Five particles with an exponential well: the lowest level of each permutation symmetry

Five particles of equal mass move in the three-dimensional continuum at zero total momentum, with H = Σpᵢ²/2m + Σv(rᵢⱼ) over 10 pairs and v(r) = −12 exp(−r). Units are ħ = m = 1. Functions of their positions are sorted by Young diagrams, from the symmetric [5] to the antisymmetric [1,1,1,1,1]. Bound the bottom E of the spectrum for each diagram. Which orderings follow?

Bounds and ranges are rounded outwards (lower ends down, upper ends up). Gaps come from the printed numbers.

Pairs. At zero total momentum H is the sum over pairs of ap² + v with a = 2/5 (Hall–Post), so an even pair is above that operator's lowest even level, and an odd pair above its lowest odd one (0 if there is none). These are at least −4.740 and −2.450. On average, even pairs outnumber odd ones by the diagram's content, Σ(column − row).
Stars. H is also half the sum, over each choice of a central particle, of the others moving independently around it in ap² + v with a = 1/4 (Lévy-Leblond). They must fill its levels as if each column of the diagram were one kind of fermion. Let Fₙ be the sum of the lowest n states; labels such as 1p count the levels within a partial wave. A column of length n then contributes [(5 − n)Fₙ + nFₙ₋₁]/2. The lowest states are at or above −5.578 (1s) and −3.414 (1p ×3).
diagram | content | even, odd pairs | pairs: E ≥
[5] | 10 | 10, 0 | −47.40
[4,1] | 5 | 7.5, 2.5 | −41.68
[3,2] | 2 | 6, 4 | −38.24
[3,1,1] | 0 | 5, 5 | −35.95
[2,2,1] | −2 | 4, 6 | −33.66
[2,1,1,1] | −5 | 2.5, 7.5 | −30.23
[1,1,1,1,1] | −10 | 0, 10 | −24.50
Stars beat pairs for none of these; for [1,1,1,1,1] they give 2.5 F₄ ≥ −39.55.

Upper bounds come from one determinant for each column, a product that has exactly that symmetry because the columns fill nested sets of oscillator orbitals, the lowest being exp(−r²/2s), filled in the order x, y, z, xx, xy, xz, yy, …. With Q quanta, their internal kinetic energy is (Q + 6)/2s, and their potential energy is a sum of Talmi integrals Iₖ, the means of v in the densities r²ᵏ exp(−r²/2s). As v is concave in r², any tangent α + λr² lies above it, and that solvable problem bounds E from the same side (envelope theory). The gap to the best lower bound is relative to the size of the lower bound.
diagram | Q | ⟨V⟩ | s | E ≤ | envelope: E ≤ | gap
[5] | 0 | 10I₀ | 0.16 | −46.87 | −41.36 | 1.1%
[4,1] | 1 | (15/2)I₀ + (5/2)I₁ | 0.18 | −40.77 | −34.91 | 2.2%
[3,2] | 2 | (23/4)I₀ + (7/2)I₁ + (3/4)I₂ | 0.2 | −35.27 | −29.14 | 7.8%
[3,1,1] | 2 | 5I₀ + 5I₁ | 0.199 | −34.93 | −29.14 | 2.8%
[2,2,1] | 3 | (7/2)I₀ + (11/2)I₁ + I₂ | 0.22 | −29.77 | −23.97 | 12%
[2,1,1,1] | 3 | (5/2)I₀ + (15/2)I₁ | 0.219 | −29.30 | −23.97 | 3.1%
[1,1,1,1,1] | 5 | (81/8)I₁ − (11/4)I₂ + (21/8)I₃ | 0.267 | −20.43 | −15.14 | 17%

What follows. The bounds order 19 of the 21 pairs of diagrams, through chains of these steps: [5] is below [4,1]; [4,1] is below [3,2] and [3,1,1]; [3,2] and [3,1,1] are below [2,2,1] and [2,1,1,1]; [2,2,1] and [2,1,1,1] are below [1,1,1,1,1]. The step from [5] to [4,1] costs between 5.1 and 6.7.